A dilute three-dimensional Bose gas with one repulsive step

Spinless bosons fill space, with ħ = mass = 1 and a pair potential v(r) that is 4 up to r = 1 and 0 beyond. We bound the ground-state energy per particle, e, in the thermodynamic limit, at the densities n = 0.00005, n = 10⁻⁸, n = 5×10⁻¹⁰ and n = 10⁻¹⁶.

Bounds on e are rounded outwards (lower ones down, upper ones up), and the gaps between them come from the printed numbers. Each k² is rounded down.

Solve ∇²f = vf outwards, with sinh(κr)/r and cosh(κr)/r, κ = √v: κ = 2 gives f′/f = 1.0746 at r = 1. Matching 1 − a/r gives the scattering length a = 1.0746/2.0746 = 0.5180. Energies marked * are in units of the dilute limit, 2πna. The mean field would give e* ≤ 2.575.

Dyson's lemma. If −∇²f + vf = k²f has f > 0 and f′ ≥ 0 up to R, then integrating along rays in the other particles' Voronoi cells gives H ≥ k²X/2, where X counts the particles with a neighbour within R. The others form a packing, so their share is at most √2/(nR³) (Hales), and e ≥ k²(1 − share)/2.

From above, take such an f with f′(b) just above 0, scaled to 1 from b on. Its product over pairs has e = (n/2)∫g(v − ½∇²ln f) (Jackson–Feenberg). The bracket is nonnegative, and as f ≤ 1 the pair distribution obeys g ≤ f²/(1 − h)², with h = n∫(1 − f²). So e ≤ e₂/(1 − h)², where e₂ = (n/2)∫(f′² + vf²).

Quantity | n = 0.00005 | n = 10⁻⁸ | n = 5×10⁻¹⁰ | n = 10⁻¹⁶
na³ | 6.95×10⁻⁶ | 1.39×10⁻⁹ | 6.95×10⁻¹¹ | 1.39×10⁻¹⁷
R | 38 | 640 | 1900 | 320000
k² | 0.000029 | 5.93×10⁻⁹ | 2.26×10⁻¹⁰ | 4.74×10⁻¹⁷
packed share | 0.5155 | 0.539 | 0.412 | 0.432
e* ≥ | 0.0431 | 0.0419 | 0.0408 | 0.0413
b | 15 | 200 | 600 | 100000
h | 0.01491 | 0.000522 | 0.000235 | 1.30×10⁻⁶
e₂* | 1.04295 | 1.0031 | 1.00104 | 1.0000
e* ≤ | 1.0748 | 1.0042 | 1.0016 | 1.0001

Cells (Lieb–Yngvason). In Neumann cells of side ℓ, keep a share η of the kinetic energy, with gap Δ = ηπ²/(2ℓ²), and turn the rest into UX, with U = (1 − η)k²/2. In the constant state |0⟩ of p particles, let q be the chance that a pair is within R, and q₀ ≤ 1 its value without walls. Then ⟨X⟩ ≥ x = p(q/q₀)(1 − (1 − q₀)^(p−1)), and counting pairs gives ⟨X²⟩/⟨X⟩ ≤ w = min(p, p(p − 1)q[2 + (p − 2)(4q₀ + (p − 3)q)]/x). Since X ≥ X|0⟩⟨0|X/⟨X⟩, the cell's energy Eₚ is at least the smaller root of E² − (Δ + Uw)E + ΔUx, and E₁ = 0. If Eₚ ≥ μp − c up to a p at which Eₚ ≥ μp, superadditivity extends that to all p, and e ≥ μ − c/(nℓ³). The tables show a few p, and their x, w and Eₚ* use unrounded inputs.

n = 0.00005: ℓ = 38, R = 14, k² = 0.000606 and η = 0.39 give Δ* = 8.19, U* = 1.14 and q = 0.1331. Take μ* = 0.3245.
p | 2 | 5 | 8
x | 0.2662 | 1.936 | 4.102
w | 2.000 | 5.000 | 8.000
Eₚ* | 0.2423 | 1.450 | 2.600
Eₚ* − μ*p | −0.4067 | −0.1725 | 0.004
The worst of all p ≤ 8 is p = 2, so e* ≥ 0.3245 − 0.4067/2.7436, which certifies 0.176.

n = 10⁻⁸: ℓ = 840, R = 160, k² = 3.81×10⁻⁷ and η = 0.21 give Δ* = 45.1, U* = 4.62 and q = 0.02314. Take μ* = 0.7712.
p | 2 | 3 | 6 | 11 | 16
x | 0.04628 | 0.1368 | 0.6551 | 2.238 | 4.557
w | 2.000 | 2.147 | 2.904 | 5.354 | 9.543
Eₚ* | 0.1782 | 0.5235 | 2.436 | 7.484 | 12.37
Eₚ* − μ*p | −1.3642 | −1.7901 | −2.1912 | −0.9992 | 0.0308
The worst of all p ≤ 16 is p = 6, so e* ≥ 0.7712 − 2.1912/5.92704, which certifies 0.401.

n = 5×10⁻¹⁰: ℓ = 2600, R = 410, k² = 2.25×10⁻⁸ and η = 0.17 give Δ* = 76.3, U* = 5.74 and q = 0.01367. Take μ* = 0.9586.
p | 2 | 4 | 9 | 17 | 25
x | 0.02733 | 0.1613 | 0.9291 | 3.292 | 6.822
w | 2.000 | 2.195 | 3.213 | 6.610 | 12.53
Eₚ* | 0.1365 | 0.8016 | 4.508 | 14.44 | 24.05
Eₚ* − μ*p | −1.7807 | −3.0328 | −4.1194 | −1.8562 | 0.085
The worst of all p ≤ 25 is p = 9, so e* ≥ 0.9586 − 4.1194/8.788, which certifies 0.489.

n = 10⁻¹⁶: ℓ = 840000, R = 47000, k² = 1.49×10⁻¹⁴ and η = 0.048 give Δ* = 1030, U* = 21.8 and q = 0.0006884. Take μ* = 1.616.
p | 2 | 29 | 59 | 146 | 233
x | 0.001377 | 0.5535 | 2.307 | 13.83 | 34.23
w | 2.000 | 2.588 | 4.457 | 17.49 | 42.68
Eₚ* | 0.02879 | 11.56 | 47.99 | 272.7 | 542.1
Eₚ* − μ*p | −3.20321 | −35.304 | −47.354 | 36.764 | 165.572
The worst of all p ≤ 233 is p = 59, so e* ≥ 1.616 − 47.354/59.2704, which certifies 0.817.

Result | n = 0.00005 | n = 10⁻⁸ | n = 5×10⁻¹⁰ | n = 10⁻¹⁶
e* ≥, cells reoptimized for Temple's Ux(Δ − Uw)/(Δ − Ux) | 0.156 | 0.357 | 0.471 | 0.815
best gap/upper bound | 84% | 60% | 51% | 18%